The order of the levels of a model metal cluster of 198 electrons with a raised centre

In the continuum in three dimensions, H = −½∇² + V(r) in atomic units, with V(r) = −0.22/(1 + e^((r − 23)/0.8)) + 0.05e^(−0.01r²). The parameters are round model values. A level's label starts with its number of radial nodes plus one. In what order do the bound levels come, as 198 spin-½ particles fill them, and how short a proof does each step have?

Bounds are rounded outwards (lower ones down, upper ones up), and each staircase's heights away from the curve that it bounds, sometimes with an extra margin. Gaps between levels come from the printed numbers.

At a fixed energy ε, the reduced radial function obeys w″ = Qw, with Q = ℓ(ℓ + 1)/r² + 2(V − ε). By Sturm's theorem its zeros count the sector's levels below ε, and raising Q can only remove zeros. So a staircase above Q can prove that one level is below ε, and a staircase below Q that the next is above. The table lists consecutive levels from a validated integration, leaving out the deepest, with the running number of states. It then gives the gap to the next level, between the middles of their intervals and relative to the lower one's binding energy, a separating ε, and the fewest steps found for the two staircases, with at most 60 each and round radii.

level | E between | states | gap | ε | steps
1i | −0.12010 and −0.12009 | 118 | 3.1% | – | none found
2f | −0.11639 and −0.11638 | 132 | 13% | −0.109 | 21 + 19
3p | −0.10148 and −0.10147 | 138 | 2.8% | – | none found
1j | −0.09862 and −0.09861 | 168 | 4.4% | – | none found
2g | −0.09430 and −0.09429 | 186 | 18% | −0.086 | 21 + 19
3d | −0.07726 and −0.07725 | 196 | 2.6% | – | none found
1k | −0.07522 and −0.07521 | 230 | 6.8% | – | none found
2h | −0.07007 and −0.07006 | 252 | 1.5% | – | none found
4s | −0.06899 and −0.06898 | 254 | 26% | −0.06 | 10 + 22
3f | −0.05128 and −0.05127 | 268 | – | – | –
In this model the 198 particles leave 32 places free in 1k.

Two of these pairs of staircases are written out below. On a step of height ±k², let a be k times its length. Then y = w′/w becomes k(y + k tanh a)/(k + y tanh a) for +k², and k(y − k tan a)/(k + y tan a) for −k². w starts at zero, and the last step adds a zero if it's entered with y < −k. A wall is an infinitely high step, which starts w at zero or ends the count. Each row gives the radius where a step ends, its height (proved in interval arithmetic), a, the new y and the zeros so far. The proof itself uses unrounded a and y.

For 2f < −0.109, Q = 12/r² + 0.218 − 0.44/(1 + e^(1.25(r − 23))) + 0.1e^(−0.01r²), and a staircase above Q must give at least two zeros:
r | height | a | y | zeros
4.2 | wall | – | ∞ | 0
6.1 | 0.543 | 1.400 | 0.8323 | 0
7.3 | 0.17 | 0.4948 | 0.5306 | 0
8.3 | 0.062 | 0.2490 | 0.3891 | 0
9.1 | 0.003 | 0.04382 | 0.2986 | 0
9.9 | −0.033 | 0.1453 | 0.2193 | 0
10.5 | −0.062 | 0.1494 | 0.1605 | 0
11 | −0.079 | 0.1405 | 0.1117 | 0
11.5 | −0.092 | 0.1517 | 0.06188 | 0
12.5 | −0.104 | 0.3225 | −0.04312 | 0
13.5 | −0.124 | 0.3521 | −0.1806 | 0
17 | −0.139 | 1.305 | 1.989 | 1
20.5 | −0.173 | 1.456 | −0.03800 | 1
21 | −0.16 | 0.2000 | −0.1214 | 1
21.5 | −0.136 | 0.1844 | −0.2026 | 1
22 | −0.098 | 0.1565 | −0.2807 | 1
22.5 | −0.044 | 0.1049 | −0.3525 | 1
23 | 0.022 | 0.07416 | −0.4144 | 1
23.5 | 0.087 | 0.1475 | −0.4673 | 1
24.5 | 0.18 | 0.4243 | −0.5322 | 1
∞ | 0.233 | – | k ≈ 0.4827 | 2

For 3p > −0.109, Q = 2/r² + 0.218 − 0.44/(1 + e^(1.25(r − 23))) + 0.1e^(−0.01r²), and a staircase below Q must give at most two zeros:
r | height | a | y | zeros
2 | 0.374 | 1.223 | 0.7275 | 0
2.95 | 0.099 | 0.2989 | 0.4900 | 0
3.8 | 0.003 | 0.04656 | 0.3478 | 0
4.6 | −0.047 | 0.1734 | 0.2418 | 0
5.4 | −0.079 | 0.2249 | 0.1484 | 0
6.2 | −0.102 | 0.2555 | 0.05790 | 0
7.1 | −0.122 | 0.3144 | −0.05282 | 0
8.1 | −0.14 | 0.3742 | −0.2115 | 0
9.6 | −0.161 | 0.6019 | −0.7634 | 0
14 | −0.198 | 1.958 | 0.06300 | 1
15.5 | −0.205 | 0.6792 | −0.2720 | 1
21 | −0.212 | 2.532 | 0.03491 | 2
21.5 | −0.183 | 0.2139 | −0.05700 | 2
22 | −0.159 | 0.1994 | −0.1417 | 2
22.5 | −0.12 | 0.1732 | −0.2179 | 2
23 | −0.065 | 0.1275 | −0.2813 | 2
23.5 | 0.002 | 0.02236 | −0.3262 | 2
24.5 | 0.068 | 0.2608 | −0.3814 | 2
∞ | 0.163 | – | k ≈ 0.4037 | 2

For 4s < −0.06, Q = 0.02(6 − 22/(1 + e^(1.25(r − 23))) + 5e^(−0.01r²)), and a staircase above Q must give at least four zeros:
r | height | a | y | zeros
3.1 | −0.219 | 1.451 | 0.05646 | 0
7.5 | −0.229 | 2.106 | 1.079 | 1
9.2 | −0.263 | 0.8718 | 0.1339 | 1
12.5 | −0.277 | 1.737 | −6.317 | 1
20.5 | −0.299 | 4.374 | 0.2470 | 3
21.5 | −0.26 | 0.5099 | −0.03003 | 3
22 | −0.221 | 0.2351 | −0.1448 | 3
23 | −0.099 | 0.3146 | −0.2908 | 3
24 | 0.023 | 0.1517 | −0.3767 | 3
∞ | 0.121 | – | k ≈ 0.3479 | 4

For 3f > −0.06, Q = 12/r² + 0.12 − 0.44/(1 + e^(1.25(r − 23))) + 0.1e^(−0.01r²), and a staircase below Q must give at most two zeros:
r | height | a | y | zeros
4.4 | 0.382 | 2.719 | 0.6235 | 0
5.4 | 0.166 | 0.4074 | 0.4908 | 0
6.2 | 0.06 | 0.1960 | 0.3878 | 0
6.9 | −0.006 | 0.05422 | 0.3016 | 0
7.5 | −0.05 | 0.1342 | 0.2296 | 0
8.2 | −0.091 | 0.2112 | 0.1418 | 0
8.8 | −0.119 | 0.2070 | 0.06388 | 0
9.4 | −0.143 | 0.2269 | −0.02254 | 0
10 | −0.164 | 0.2430 | −0.1246 | 0
11 | −0.192 | 0.4382 | −0.3807 | 0
12 | −0.213 | 0.4615 | −1.035 | 0
15.5 | −0.261 | 1.788 | 0.1257 | 1
17 | −0.273 | 0.7837 | −0.3186 | 1
21 | −0.282 | 2.124 | 0.2745 | 2
21.5 | −0.259 | 0.2545 | 0.1246 | 2
22 | −0.235 | 0.2424 | 0.004488 | 2
22.5 | −0.197 | 0.2219 | −0.09544 | 2
23 | −0.143 | 0.1891 | −0.1763 | 2
23.5 | −0.077 | 0.1387 | −0.2360 | 2
24 | −0.012 | 0.05477 | −0.2744 | 2
25 | 0.043 | 0.2074 | −0.3181 | 2
∞ | 0.105 | – | k ≈ 0.3240 | 2